Raising a lower bound with cutting planes, one fixed square at a time: one N–N π bond of cis-diazene with its N2–N3 bond stretched to 1.80 Å

cis-diazene (H₂N₂, SMILES [H]/N=N\[H], with its heavy atoms numbered from the left), with its N2–N3 bond stretched from 1.20 to 1.80 Å. We keep 2 electrons in 2 atom-centred combinations of RHF/6-31G* orbitals, and freeze the other 14. They are 1 = p(N2), 2 = p(N3).

Let a_p and b_p remove an up and a down electron from orbital p, and E_pq = a_p†a_q + b_p†b_q. Then H = Σ h_pq E_pq + ½ Σ (pq|rs) (E_pq E_rs − δ_qr E_ps) is defined by these rounded integrals, with h_pq = h_qp and (pq|rs) = (qp|rs) = (rs|pq). Any others are set to zero. That can drop small repulsion integrals, apart from their mean field, which we add to h. With that and the rounding, this H is only a model of the active space. Energies are in millihartree.
h11 = −775, h22 = −775, h12 = −47
(11|11) = 677, (11|22) = 280, (22|22) = 677
(12|12) = 4
(11|12) = −18, (22|12) = −18

E₀ is the lowest energy of this finite-basis H for 2 electrons with total spin 0. ⟨H⟩ is linear in the moments γ_pq = ⟨E_pq⟩ and Γ(pq|rs) = ⟨E_pq E_rs⟩ − δ_qr γ_ps, the spin-free one- and two-electron reduced density matrices (RDMs). As H is real, we can take the state to be real, with γ_pq = γ_qp and Γ(pq|rs) = Γ(rs|pq) = Γ(qp|sr). Minimizing ⟨H⟩ over all values of the moments that meet a chosen set of necessary conditions is a semidefinite program, and gives a lower bound (the variational 2-RDM method, or bootstrap).

Our operators are the excitations E_pq, the triplet excitations M_pq = √6 b_p†a_q, the singlet pairs S_pq = b_q a_p + b_p a_q, the triplet pairs T_pq = √6 a_q a_p, the hole pairs S† and T†, and c_p = √2 a_p and c†. The square roots only clear fractions. Averaging a state over all directions of its spin leaves γ and Γ unchanged, so we always do so, for trial states too. Then γ and Γ determine the averages of our operators' products. Normal ordering gives
⟨E_pq†E_rs⟩ = δ_pr γ_qs + Γ(qp|rs)
⟨M_pq†M_rs⟩ = 3δ_pr γ_qs − Γ(qp|rs) − 2Γ(qs|rp)
⟨S_pq†S_rs⟩ = Γ(pr|qs) + Γ(ps|qr)
For holes, add 2δ_pq w_rs + 2δ_rs w_pq − δ_ps w_rq − δ_rq w_ps to each Γ(pq|rs), where w = δ − γ.

The N-representability conditions that we impose are:
- Sum rules, two for the number of electrons and one for the total spin: R = Σ γ_pp − 2, R_pq = Σ_r Γ(pq|rr) − γ_pq and V_pq = Σ_r Γ(pr|rq) − γ_pq are zero.
- Box bounds: 0 ≤ γ_pp ≤ 2, 0 ≤ Γ(pp|qq) ≤ 4, and any other γ is within ±1 and Γ within ±2.
- ⟨A†A⟩ ≥ 0 for each single operator A above.
- The square O†O has ⟨O†O⟩ ≥ 0 for every real combination O of the operators in a chosen basis, so that their moment matrix ⟨A†B⟩ is positive semidefinite. It has a block for each type of operator, and the constant 1 counts as type E. Complete blocks give the P (S, T), Q (S†, T†) and G (E, M) conditions. With only two electrons, P alone would already be exact.

This H is small enough to diagonalize, so we do that first. To make a trial state, we take the main kets of the exact lowest state, and optimize and round their amplitudes. This trial state, which we don't normalize, gives an upper bound. In its kets, pq creates the singlet pair a_p†b_q† + a_q†b_p†, and pp creates a_p†b_p†.
ψ = 10|12⟩ + 3|11⟩ + 3|22⟩
Its energy is U ≈ −1304.780, and its correlation energy, counted from the determinant of its most occupied natural orbitals, is 107. The orbitals hold 1.00 and 1.00 electrons. By the gap we mean U minus the lower bound, and by a gain or loss a rise or fall of the lower bound. We also solve with complete blocks beforehand, and use that bound and E₀ to judge our progress and decide when to stop.

We start with an empty basis. The bound is then −1404.0.

Instead of enlarging the basis, we now add cutting planes: single conditions ⟨O†O⟩ ≥ 0, in which O has up to 4 terms with fixed coefficients. The problem is then a linear program. The most violated cut on a few operators is the lowest eigenvector of their moment matrix at the minimizer. We also try 1 − θ times that matrix plus θ times the trial state's, which favours an O that nearly annihilates ψ. The eigenvectors are scaled and rounded to integers.

If the square averages to −v at the minimizer and to s in ψ, then moving the minimizer a fraction v/(v + s) of the way to ψ satisfies the cut. So its gain has the ceiling gap × v/(v + s). At each step we search all the operators, in the basis or not, for small sets that give a violated cut, and shortlist up to ten by cheap estimates that use ψ. We make their cuts for θ = 0, 0.5, 0.8 and 0.95, and discard any that the minimizer satisfies. We try the rest by solving again, and keep the best. Those that we show or work through are picked afterwards: the winner, and a random sample that favours cuts from the same set. Choices are made before rounding, and ties or very near ties are broken arbitrarily. Gains, losses and computed bounds follow from the rounded gaps, so a very small gain or loss shows as zero. Moments, matrix entries, weights and other diagnostics are each rounded from unrounded values, so they can disagree in the last digits, or show as zero when small. Numbers are computed in floating point unless they are called proved. Proved bounds are rounded outwards, and the windows between them come from the printed numbers, as do percentages. By the minimizer we mean the optimal moments, taken near their analytic centre if they aren't unique.

The dual solution is a certificate: it writes ⟨H⟩ as the bound plus nonnegative terms, such as weighted squares. A term's slack is its value in ψ, so the slacks add up to the gap and show where the bound, or ψ, falls short. In a tight certificate, an operator's square can therefore have a large weight only if the operator nearly annihilates ψ. A certificate's split into squares isn't unique, so squares that we quote in different places can come from different splits.

Step 1. The gap is 99.2. We try 9 cuts, and show 3.
Terms with most slack, taking at most one from each block: 130(1 − γ12) has 58.
The minimizer has Γ(12|12) = −2 (0.08 in ψ; coefficient 4 in ⟨H⟩, counting every term with this moment). For A = S11† and B = S22†,
⟨A†A⟩ = 4 − 4γ11 + 2Γ(11|11) = 0
⟨A†B⟩ = 2Γ(12|12) = −4, ⟨B†B⟩ = 4 − 4γ22 + 2Γ(22|22) = 0
In ψ, these entries are 0.165; 0.165, 0.165.
θ | O | ⟨O†O⟩ | in ψ | ceiling | gain
0 | A + B | −8.0 | 0.66 | 92 | 8.0
0.8 | 7 E11 − E12 + E21 − 7 | −6.0 | 0.01 | 99 | 50.2
0 | M12 − M21 | −12 | 1.0 | 92 | 8.0
We keep the square of 7 E11 − E12 + E21 − 7.

Step 2. The gap is 49.0. We try 8 cuts, and show 5.
Terms with most slack: 21(2 + Γ(12|12)) has 43.
The minimizer has Γ(12|12) = −2 (0.08 in ψ; coefficient 4 in ⟨H⟩). For A = M12 and B = M21,
⟨A†A⟩ = 3γ22 − 2Γ(11|22) − Γ(12|21) = 0.38
⟨A†B⟩ = −3Γ(12|12) = 6, ⟨B†B⟩ = 3γ11 − 2Γ(11|22) − Γ(12|21) = 0.38
In ψ, these entries are 0.25; −0.25, 0.25.
θ | O | ⟨O†O⟩ | in ψ | ceiling | gain
0 | A − B | −11 | 1.0 | 45 | 37.2
0.5 | 2 E12 + 2 E21 − 3 | −16 | 12 | 28.0 | 14.8
0.5 | 3 E12 + 3 E21 − 2 E11 − 2 E22 | −34 | 26 | 27.8 | 15.9
0 | S11 + S22 | −7.5 | 0.66 | 45 | 37.2
0.8 | S11† + S22† | −7.5 | 0.66 | 45 | 37.2
We keep the square of M12 − M21.

Step 3. The gap is 11.83. We try 12 cuts, and show 5.
Terms with most slack: 19(1 − γ12) has 8.5; the square of M12 − M21 with weight 3.3 has 3.3.
The minimizer has γ12 = 1 (0.55 in ψ; coefficient −94 in ⟨H⟩) and Γ(12|12) = −0.20 (0.08 in ψ; coefficient 4 in ⟨H⟩). For A = M11, B = M12 and C = M21,
⟨A†A⟩ = 3γ11 − 3Γ(11|11) = 2.39
⟨A†B⟩ = 3γ12 − 3Γ(11|12) = 1.5, ⟨B†B⟩ = 3γ22 − 2Γ(11|22) − Γ(12|21) = 0.61
⟨A†C⟩ = −3Γ(11|12) = −1.5, ⟨B†C⟩ = −3Γ(12|12) = 0.61, ⟨C†C⟩ = 3γ11 − 2Γ(11|22) − Γ(12|21) = 0.61
In ψ, these entries are 2.75; 0.826, 0.25; −0.83, −0.25, 0.25.
θ | O | ⟨O†O⟩ | in ψ | ceiling | gain
0 | A − B + C | −3.6 | 0.44 | 10.5 | 9.93
0.5 | 3B − 3C − 2A | −26 | 0.1 | 11.8 | 9.82
0.5 | 5 E11 − E12 + E21 − 5 | −0.90 | 0.23 | 9.4 | 5.92
0.5 | 3 M12 − 3 M21 + 2 M22 | −26 | 0.1 | 11.8 | 9.82
0.8 | 3 S11† + 3 S22† + 2 S12† | −18 | 0.1 | 11.8 | 9.82
We keep the square of M11 − M12 + M21.

Step 4. The gap is 1.899. We try 10 cuts, and show 4.
Terms with most slack: the square of M11 − M12 + M21 with weight 2.8 has 1.21; the square of M12 − M21 with weight 0.62 has 0.61.
The minimizer has Γ(12|12) = −0.05 (0.08 in ψ; coefficient 4 in ⟨H⟩). For A = M12, B = M21 and C = M11,
⟨A†A⟩ = 3γ22 − 2Γ(11|22) − Γ(12|21) = 0.16
⟨A†B⟩ = −3Γ(12|12) = 0.16, ⟨B†B⟩ = 3γ11 − 2Γ(11|22) − Γ(12|21) = 0.16
⟨A†C⟩ = 3γ12 − 3Γ(11|12) = 0.71, ⟨B†C⟩ = −3Γ(11|12) = −0.71, ⟨C†C⟩ = 3γ11 − 3Γ(11|11) = 2.84
In ψ, these entries are 0.2477; −0.24771, 0.2477; 0.82569, −0.82569, 2.7523.
θ | O | ⟨O†O⟩ | in ψ | ceiling | gain
0 | 2A − 2B − C | −2.8 | 0.11 | 1.83 | 0.820
0.8 | 5A − 5B − 3C | −17 | 0 | 1.90 | 0.972
0 | 2 M12 − 2 M21 + M22 | −2.8 | 0.11 | 1.83 | 0.820
0.95 | 5 S11† + 5 S22† + 3 S12† | −11 | 0 | 1.90 | 0.972
We keep the square of 5 M12 − 5 M21 − 3 M11. To see why M12 and M11 go together, note that M12|22⟩ = M11|12⟩. These kets have amplitudes 3 and 10 in ψ, so they cancel in M12 − 0.3 M11. Its square averages to 0 in ψ, against 0.25 for M12 alone.

Step 5. The gap is 0.927. We try 19 cuts, and show 6.
Terms with most slack: the square of M11 − M12 + M21 with weight 1.9 has 0.85.
The minimizer has γ12 = 0.70 (0.55 in ψ; coefficient −94 in ⟨H⟩). For A = M12, B = M21 and C = M11,
⟨A†A⟩ = 3γ22 − 2Γ(11|22) − Γ(12|21) = 0.3849
⟨A†B⟩ = −3Γ(12|12) = −0.3997, ⟨B†B⟩ = 3γ11 − 2Γ(11|22) − Γ(12|21) = 0.385
⟨A†C⟩ = 3γ12 − 3Γ(11|12) = 1.046, ⟨B†C⟩ = −3Γ(11|12) = −1.046, ⟨C†C⟩ = 3γ11 − 3Γ(11|11) = 2.615
In ψ, these entries are 0.248; −0.248, 0.248; 0.826, −0.826, 2.752.
θ | O | ⟨O†O⟩ | in ψ | ceiling | gain
0 | 4A − 4B − 3C | −1.6 | 1.0 | 0.57 | 0.219
0.5 | 3A − 3B − 2C | −0.52 | 0.11 | 0.77 | 0.098
0.8 | A + B | −0.030 | 0 | 0.93 | 0.917
0.5 | 3 E11 − 3 E22 − E12 + E21 | −0.27 | 0.037 | 0.82 | 0.769
0.95 | 13 M12 − 4 M11 | −1.9 | 0.03 | 0.91 | 0.000
0.8 | S11† − S22† | −0.020 | 0 | 0.93 | 0.917
We keep the square of M12 + M21.

With 5 cuts, the bound is −1304.790 and the gap is 0.010. We stop here, because the gap meets our target of 0.051. We did try 10 more cuts, which would have gained up to 0.008, but we leave them out. These are the cuts' weights in the final certificate, and what each is now worth:
step | gain when added | weight now | loss if removed now
1 | 50.2 | 1.1 | 0.210
2 | 37.2 | 0 | 0.000
3 | 9.93 | 0 | 0.000
4 | 0.972 | 1.3 | 1.889
5 | 0.917 | 31 | 0.917
Putting the cuts' terms into the basis instead (7 more operators), so that the solver can choose the coefficients, leaves a gap of 0.001.

For comparison, we can always take the most violated cut that we find, with θ = 0. To offset the factors √6, we divide the violations in blocks M, T and T† by 3 before comparing them. That gives these cuts and gaps: S11 + S22 → 91.2; 3 S11 + 3 S22 − 2 S12 → 89.4; S11 − S22 → 4.55; 3 S11 + 3 S22 − S12 → 1.904; 2 S11 + 2 S22 − S12 → 0.682. After as many cuts, the search above had 0.010.

Completing every block, which gives all of P, Q and G, would leave a gap of 0.001. Adding the T1 and T2 conditions as well, ⟨O†O + OO†⟩ ≥ 0 for every cubic O, would leave 0.001.

For a proof in whole numbers, we take the conditions that we chose, and leave out operators or split blocks wherever that loses little. We then search for whole numbers near their sum-of-squares certificate for 40⟨H⟩, by lattice reduction and simulated annealing, having found nothing good enough for 2⟨H⟩, 4⟨H⟩, 10⟨H⟩ or 20⟨H⟩.

Single squares, with |O|² = O†O: 37|7 E11 − E12 + E21 − 7|² + 52|5 M12 − 5 M21 − 3 M11|² + 1261|M12 + M21|²
Sum rules: −25189 R + 7913 R11 − 1440 R12 + 13531 R22 + 5208 V11
Subtract the averages of all these from 40⟨H⟩. For example, these coefficients of 40⟨H⟩ split as follows:
γ12: −3760 = −5198 (single squares) + 1440 (sum rules) − 2 (remainder)
Γ(11|12): −1440 = −1440 (sum rules)
Γ(12|12): 160 = 160 (single squares)
Γ(12|21): 160 = −5048 (single squares) + 5208 (sum rules)
Γ(12|22): −1440 = −1440 (sum rules)
The remainder is −52191 − γ11 − 2γ12 + 10Γ(11|11) + 9Γ(22|22), which by the box bounds is at least −52195.
So E₀ ≥ −52195/40. The computed bound was −1304.790, so this shorter proof gives up 0.085.

With the trial state, we have proved −1304.875 ≤ E₀ ≤ −1304.779, a window of 0.096, or 0.090% of ψ's correlation energy. Our earlier diagonalization gave E₀ ≈ −1304.781, so the lower bound is off by 0.094 and the upper by 0.002.